Boundary terms in a cluster bound for the Kondo lattice model on the tetrahelix at n = 1/2

Spin-½ electrons move on an infinite one-dimensional lattice. Each site i also has a localized spin ½, labelled i′. The bonds are of three types:
  α (first neighbours): j–(j+1), with t = 1
  β (second neighbours): j–(j+2), with t = 0.25
  γ (third neighbours): j–(j+3), with t = 0.5
Each site has six bonds.

  H = −Σ_bonds t T_ij + Σ_sites J_K S_i·S_i′,

with T_ij = Σ_σ (c†_iσ c_jσ + h.c.), n_i = n_i↑ + n_i↓ and S_i the spin at i. Here J_K = 0.5. There are n = 1/2 electrons per site, and e is the ground-state energy per site.

Take 4 consecutive sites, numbered 1 to 4. Which equalities between the means of equivalent operators raise its lower bound on e most, starting from equal weights?

Bounds are rounded outwards (lower ones down, upper ones up). Gaps and percentages come from the printed numbers.

Averaging a ground state over the lattice's symmetries keeps its energy and gives equivalent terms equal means. So if a cluster operator h has the same total coefficient, for each type of term, as one cell of H − μ Σ n_i, then e − 0.5μ = ⟨h⟩, which is at least the lowest level λ of h over all sectors of particle number and Sᶻ. Each bound has its own best μ, and a cluster's means refer to a mixture of the lowest states of h with the right density. The cluster has the bonds α 12 23 34, β 13 24, γ 14. Equal weights give
  h = −(1/3)(T_12 + T_23 + T_34) − 0.125(T_13 + T_24) − 0.5 T_14 + 0.125(S_1·S_1′ + S_2·S_2′ + S_3·S_3′ + S_4·S_4′) − μ[0.25(n_1 + n_2 + n_3 + n_4)],
and e ≥ −1.7714 at μ ≈ −2.50. The largest sector has 346 states. Some of the means that should agree are (uncertified)
  T_12 0.980, T_23 0.822;
  n_1 0.588, n_2 0.412.

Upper bounds come from trial states. Uncorrelated sites, filled at random so as to minimize just the on-site terms, have energy −0.1875. A Fermi sea among frozen local spins (hardly any net spin) gives e ≤ −1.2139. Matrix-product states of bond dimension 16, 40 and 100 give e ≤ −1.2109, −1.2187 and −1.2199. A gap is the distance from a lower bound to −1.2199, relative to the energy −0.1875 + 1.2199 = 1.0324 gained over the uncorrelated sites.

If operators F and G are equivalent in the lattice, a multiple of F − G may be added to h, and the best one forces ⟨F⟩ = ⟨G⟩. Below, operators are averaged over the permutations generated by (1 4)(2 3). We write Y_ij = Σ_σ (c†_iσ c_jσ + h.c.)(n_i,−σ − n_j,−σ)² and S_ij = ½ c†_i σ c_j + h.c. (σ being the Pauli matrices). For the five types of operator whose means disagree most, among simple ones on up to three orbitals, imposing just the most violated relation gives
  S_2′·S_3′ − S_1′·S_2′, with mean 0.292: e ≥ −1.7714;
  n_1 − n_2, with mean 0.176: e ≥ −1.7567;
  T_12 − T_23, with mean 0.158: e ≥ −1.7575;
  Y_12 − Y_23, with mean 0.154: e ≥ −1.7616;
  n_2 S_2′·S_3′ − n_1 S_1′·S_2′, with mean 0.148: e ≥ −1.7714.
Each step below makes such trials and keeps the best, reoptimizing all coefficients.
step | F | G | ⟨F⟩, ⟨G⟩ before | both after | lower bound | its rise as a share of the starting gap
1 | n_1 | n_2 | 0.588, 0.412 | 0.500 | −1.7567 | 2.7%
2 | S_2′·S_3′ | S_1′·S_2′ | 0.139, −0.173 | 0.000 | −1.7566 | 0.02%
3 | S_1′·S_13 | S_2′·S_24 | 0.004, −0.002 | 0.001 | −1.7565 | 0.02%
4 | S_2′·S_12 | S_2′·S_23 | −0.024, −0.029 | −0.027 | −1.7565 | 0%

Steps 2, 3 and 4 bring in operators that h did not contain. Rounded to three decimals, which removes step 2, the final certificate, at μ = −2.5, adds to h
  0.165(n_1 − n_2) + 0.023(S_1′·S_13 − S_2′·S_24) + 0.021(S_2′·S_12 − S_2′·S_23).
With 0, 1, 2, … electrons the lowest levels are about 0.00, −0.30, −0.507, 0.11, 0.77, 1.52, 2.38, 3.63, 5.00. The proved minimum gives e ≥ −0.5066 − 2.5 × 0.5 = −1.7566. A separate certificate, not shown, has less rounded coefficients, and its own minimum over all particle numbers gives −1.7565.

Optimizing the weights of H's terms imposes 3 relations and gives −1.7565. Whole families (on any orbitals, primed or not), with d_i = n_i↑ n_i↓, P_ij = c†_i↑ c†_i↓ c_j↓ c_j↑ + h.c., X_ij = Σ_σ (c†_iσ c_jσ + h.c.) n_i,−σ and R_kij = c†_k↑ c†_k↓ (c_i↓ c_j↑ + c_j↓ c_i↑) + h.c., add next to nothing to that. The trials were of d_i, n_i n_j, S_i·S_j, P_ij, X_ij, Y_ij, n_i d_j, d_i d_j, n_k T_ij, S_k·S_ij, R_kij, d_k T_ij, n_k S_i·S_j and d_k S_i·S_j, alone and in combination.

The gap 0.5366 of the best bound splits among the terms of H by the difference of their uncertified means:
term | coefficient per site | mean in the bound | in the best trial state | part of the gap
S_i·S_i′ | 0.5 | −0.027 | −0.045 | −0.009
T_ij on α bonds | −1 | 0.996 | 0.891 | 0.105
T_ij on β bonds | −0.25 | 0.993 | 0.627 | 0.092
T_ij on γ bonds | −0.5 | 0.996 | 0.299 | 0.349

Result: −1.7565 ≤ e ≤ −1.2199, a gap of 52%. The lower bound comes from the separate certificate for step 4.